Consistent marginals for the spin-(½, 1) Ising–Heisenberg sawtooth chain with single-ion anisotropy

Each cell n ∈ ℤ has spins aₙ and bₙ of lengths ½ and 1 (ħ = 1), and

H = Σₙ [aₙ·bₙ + bₙ·aₙ₊₁ − 1.5 aᶻₙaᶻₙ₊₁ + (bᶻₙ)²].

Bound the ground-state energy per cell, e, by requiring a cluster's density matrix to look translation invariant.

Gaps and percentages come from the printed, rounded numbers, unless stated otherwise.

On the consecutive sites b₁, a₂, b₂, a₃, b₃ (written b₁…b₃), sharing each term equally among its copies gives

K = (1/2) (a₂·b₂ + a₃·b₃ + b₁·a₂ + b₂·a₃) − (3/2) aᶻ₂aᶻ₃ + (1/3) [(bᶻ₁)² + (bᶻ₂)² + (bᶻ₃)²],

whose translates add up to H. The lowest sectors of K begin at −1.20912 for total Sᶻ = 0 (26 states), −1.081 for ±1 (22) and −0.782 for ±2 (13). So e ≥ −1.2092 (bounds are verified and rounded outwards). Averaged over translations, the true state has the same reduced density matrix (marginal) on b₁a₂b₂ and b₂a₃b₃, and minimizing ⟨K⟩ under that condition raises the bound to −1.1187. To see what matters, each row below requires one more operator to have the same mean on all its copies in the cluster. Each was picked for its gain and simplicity, from up to 13 tried at that step. Any last rows that gained almost nothing are left out.

operator | copies' means in the previous optimal density matrix | e ≥ | part of the full gain so far | lost if only this row is dropped (from unrounded values)
(bᶻₙ)² | 0.19, 0.55, 0.19 | −1.1623 | 52% | 44%
aˣₙbˣₙ + aʸₙbʸₙ | −0.50, −0.59 | −1.1370 | 80% | 5%
bˣₙaˣₙ₊₁ + bʸₙaʸₙ₊₁ | −0.566, −0.511 | −1.1284 | 89% | 13%
aₙ·bₙ | −0.699, −0.679 | −1.1263 | 92% | 2%
{aₙ₊₁·bₙ, bₙ·bₙ₊₁} (anticommutator) | −1.267, −1.334 | −1.1251 | 93% | 1%

The multipliers of these conditions add terms that cancel between translates. Rounded, they give the certificate

K′ = 0.3 a₂·b₂ + 0.7 a₃·b₃ + 0.5 b₁·a₂ + 0.5 b₂·a₃ − 1.5 aᶻ₂aᶻ₃ + 0.1 (bᶻ₁)² + 0.75 (bᶻ₂)² + 0.15 (bᶻ₃)² + 0.4 (aˣ₂bˣ₂ + aʸ₂bʸ₂) − 0.4 (aˣ₃bˣ₃ + aʸ₃bʸ₃) − 0.35 (bˣ₁aˣ₂ + bʸ₁aʸ₂) + 0.35 (bˣ₂aˣ₃ + bʸ₂aʸ₃) + 0.05 {a₂·b₁, b₁·b₂} − 0.05 {a₃·b₂, b₂·b₃}.

The lowest sectors of K′ begin at −1.12792 for total Sᶻ = 0, −1.114 for ±1 and −0.948 for ±2. So e ≥ −1.1280. The last row's −1.1251 uses the multipliers before rounding, and the full −1.1187 uses all the conditions, in separate certificates.

Matrix-product states of bond dimension χ give e ≤ −1.020 (χ = 2), −1.052 (χ = 4), −1.058 (χ = 8) and −1.059 (χ = 16 to 32). The best product state found has −0.641, so the correlation energy is about 0.418. The table's three lower bounds impose no condition, equal means for the terms of H, and equal marginals. The gap from the third to −1.059 is given relative to the correlation energy.

best cluster tried of each length | states | no condition | terms of H | marginals | gap | time
a₁b₁a₂ | 12 | −1.464 | −1.464 | −1.464 | 97% | 0.2 s
a₁…b₂ | 36 | −1.381 | −1.203 | −1.203 | 34% | 0.04 s
b₁…b₃ | 108 | −1.2092 | −1.140 | −1.1187 | 14% | 0.06 s
a₁…b₃ | 216 | −1.201 | −1.106 | −1.097 | 9.1% | 0.1 s
b₁…b₄ | 648 | −1.145 | −1.095 | −1.086 | 6.5% | 0.9 s

Hence −1.086 ≤ e ≤ −1.059. The lower bound comes from the marginals on b₁…b₄, by a separate certificate that is not printed. On b₁…b₄, operators outside H close 25% of the gap left at −1.095.

uncertified mean | optimum on 5 spins | on 7 | trial state
aₙ·bₙ | −0.680 | −0.692 | −0.682
bₙ·aₙ₊₁ | −0.680 | −0.692 | −0.682
aᶻₙaᶻₙ₊₁ | 0.080 | 0.057 | 0.054
(bᶻₙ)² | 0.362 | 0.384 | 0.386
aˣₙbˣₙ + aʸₙbʸₙ | −0.534 | −0.538 | −0.530
bˣₙaˣₙ₊₁ + bʸₙaʸₙ₊₁ | −0.534 | −0.538 | −0.530
{aₙ₊₁·bₙ, bₙ·bₙ₊₁} | −1.288 | −1.293 | −1.250

The optimum has entropy 0.90 bits on b₁…b₃ but 1.69 on b₁a₂b₂, a drop that no translation-invariant state can have. On b₁…b₄ the drop is 0.74 bits.

With coefficient g on O = (bᶻₙ)², equal marginals within a₁…b₃ and freshly optimized trial states with χ ≤ 16 give:

g | e ≥ | e ≤ | product state | gap | ⟨O⟩ at the optimum | in the trial state
0.25 | −1.4429 | −1.4352 | −1.1250 | 2.5% | 0.885 | 0.901
0.5 | −1.306 | −1.272 | −0.883 | 8.7% | 0.477 | 0.474
1 | −1.097 | −1.059 | −0.641 | 9.1% | 0.388 | 0.386
1.5 | −0.916 | −0.883 | −0.514 | 8.9% | 0.336 | 0.318
2 | −0.762 | −0.740 | −0.435 | 7.2% | 0.280 | 0.258